31 particles with the screened vortex repulsion K₀(2r) in a periodic 2D cell

31 identical classical particles lie in a periodic cell of area 31, which is a square. They and their images interact by v(r) = K₀(2r). Enclose e₀, the least value of the energy per particle e.

Bounds, including those on the frustration, are rounded outwards (lower ones down, upper ones up). Gaps come from the printed bounds.

The edges are 5.568, 5.568, and the wave exp(2πik·x) with indices (n₁ n₂) has k² = q/31, where q = n₁² + n₂². Take Ewald's split v = s + w with s = ∫ exp(−τr²) exp(−1/τ) dτ/(2τ) over τ > π, and let a hat denote the Fourier transform. Then e = b + ½ Σ s(r) + ½ Σ m ŵ(k). The first sum is over a particle's partners and images, averaged over particles, and the second over k ≠ 0, with m = |Σ exp(2πik·x)|²/961. The constant is b = [ŵ(0) − w(0)]/2 = 0.355735. Both sums are nonnegative, so e₀ ≥ 0.3557.

A Bravais lattice fits if its reciprocal basis has integer indices with determinant ±31. The best found are:
basis | q | first three r (partners) | ½ Σ s | ½ Σ m ŵ | e, at most
(5 −2) (3 5) | 29, 34 | 0.967 (2), 1.047 (2), 1.308 (2) | 0.00862 | 0.00932 | 0.37368
(1 5) (6 −1) | 26, 37 | 0.916 (2), 1.093 (2), 1.403 (2) | 0.01024 | 0.01113 | 0.37711
(4 −3) (5 4) | 25, 41 | 0.898 (2), 1.15 (2), 1.27 (2) | 0.01087 | 0.01184 | 0.37845
(1 4) (7 −3) | 17, 58 | 0.741 (2), 1.368 (2), 1.448 (2) | 0.0288 | 0.0321 | 0.4167
The best of 304 numerical descents is lower by 0.00217. A particle's nearest partners average 0.065 at 0.92, 0.26 at 0.94, 0.26 at 0.99, 0.52 at 1.01, 2.65 at 1.04–1.08 and 0.52 at 1.09, and its verified energy gives e₀ ≤ 0.37151.

Following Delsarte and Yudin, move a function g(x) = Σ g_k cos(2πk·x)/31 from the first sum to the second. Both stay nonnegative if g lies below s summed over images and g_k ≥ −ŵ(k), and the bound rises by [g₀ − g(0)]/2. Linear programs find g, and Taylor bounds on boxes prove the inequality. Gaps are relative to the 0.0158 between b and the upper bound. Unused waves have g_k = 0, so their ½ Σ m ŵ is dropped, which is listed for the best trial on the same scale. The relaxed (dual) optimum can give an unused wave an impossible m ≤ −0.002, and the first with k² < 5.5 is named.
q up to | waves | lower bound | gap | dropped | violated | seconds
10 | 36 | 0.3576 | 88% | 51% | m(3 2) = −0.51 | 0.09
20 | 68 | 0.36195 | 61% | 50% | m(4 3) = −0.20 | 0.1
34 | 108 | 0.36397 | 48% | 13% | m(6 3) = −0.17 | 0.3
68 | 220 | 0.36995 | 9.9% | under 0.1% | m(6 6) = −0.24 | 0.4
104 | 332 | 0.37011 | 8.9% | under 0.1% | m(11 0) = −0.067 | 0.5
153 | 488 | 0.37011 | 8.9% | under 0.1% | m(12 4) = −0.10 | 0.4
So 0.37011 ≤ e₀ ≤ 0.37151.

Some waves of the best certificate, with m averaged over those related by symmetry (uncertified; 0 means zero within the solvers' tolerance):
indices | number | q | k | ŵ | ŵ + g_k | m, relaxed | m, trial
(1 0) | 4 | 1 | 0.180 | 0.783 | 0.795 | 0 | 5×10⁻⁷
(1 1) | 4 | 2 | 0.254 | 0.570 | 0.579 | 0 | 1×10⁻⁵
(2 0) | 4 | 4 | 0.359 | 0.335 | 0.339 | 0 | 1×10⁻⁵
(3 2) | 8 | 13 | 0.648 | 0.0595 | 0.0522 | 0 | 0.00067
(4 1) | 8 | 17 | 0.741 | 0.0318 | 0.0238 | 0 | 7×10⁻⁶
(3 3) | 4 | 18 | 0.762 | 0.0274 | 0.0194 | 0 | 1×10⁻⁵
(4 2) | 8 | 20 | 0.803 | 0.0204 | 0.0127 | 0 | 0.00064
(4 3) | 8 | 25 | 0.898 | 0.0101 | 0.00382 | 0 | 0.0024
(5 0) | 4 | 25 | 0.898 | 0.0101 | 0.00398 | 0 | 0.0037
(5 1) | 8 | 26 | 0.916 | 0.00883 | 0.00296 | 0 | 0.0012
(5 2) | 8 | 29 | 0.967 | 0.00591 | 0.0011 | 0 | 0.017
(4 4) | 4 | 32 | 1.016 | 0.00399 | 0.00016 | 0 | 0.036
(5 3) | 8 | 34 | 1.047 | 0.00308 | 0 | 0.35 | 0.39
(6 0) | 4 | 36 | 1.078 | 0.00239 | 0 | 0.28 | 0.33
(6 1) | 8 | 37 | 1.092 | 0.00210 | 0 | 0.13 | 0.022
(6 2) | 8 | 40 | 1.136 | 0.00144 | 0 | 0.059 | 0.0055
(5 4) | 8 | 41 | 1.150 | 0.00128 | 0 | 0.080 | 0.023
(6 3) | 8 | 45 | 1.205 | 0.000780 | 0.00019 | 0 | 0.032
(7 0) | 4 | 49 | 1.257 | 0.000480 | 0.00052 | 0 | 0.035
(5 5) | 4 | 50 | 1.270 | 0.000426 | 0.00040 | 0 | 0.0011
(7 1) | 8 | 50 | 1.270 | 0.000426 | 0.00058 | 0 | 0.032
Over all waves, and from unrounded values, the trial's ½ Σ (ŵ + g_k) m is 58% of the gap, with 10% from (3 2), and its pairs' s − g is the rest.

The infinite triangular crystal has e = 0.36994. This cell provably frustrates it, by between 0.00017 and 0.0016 per particle.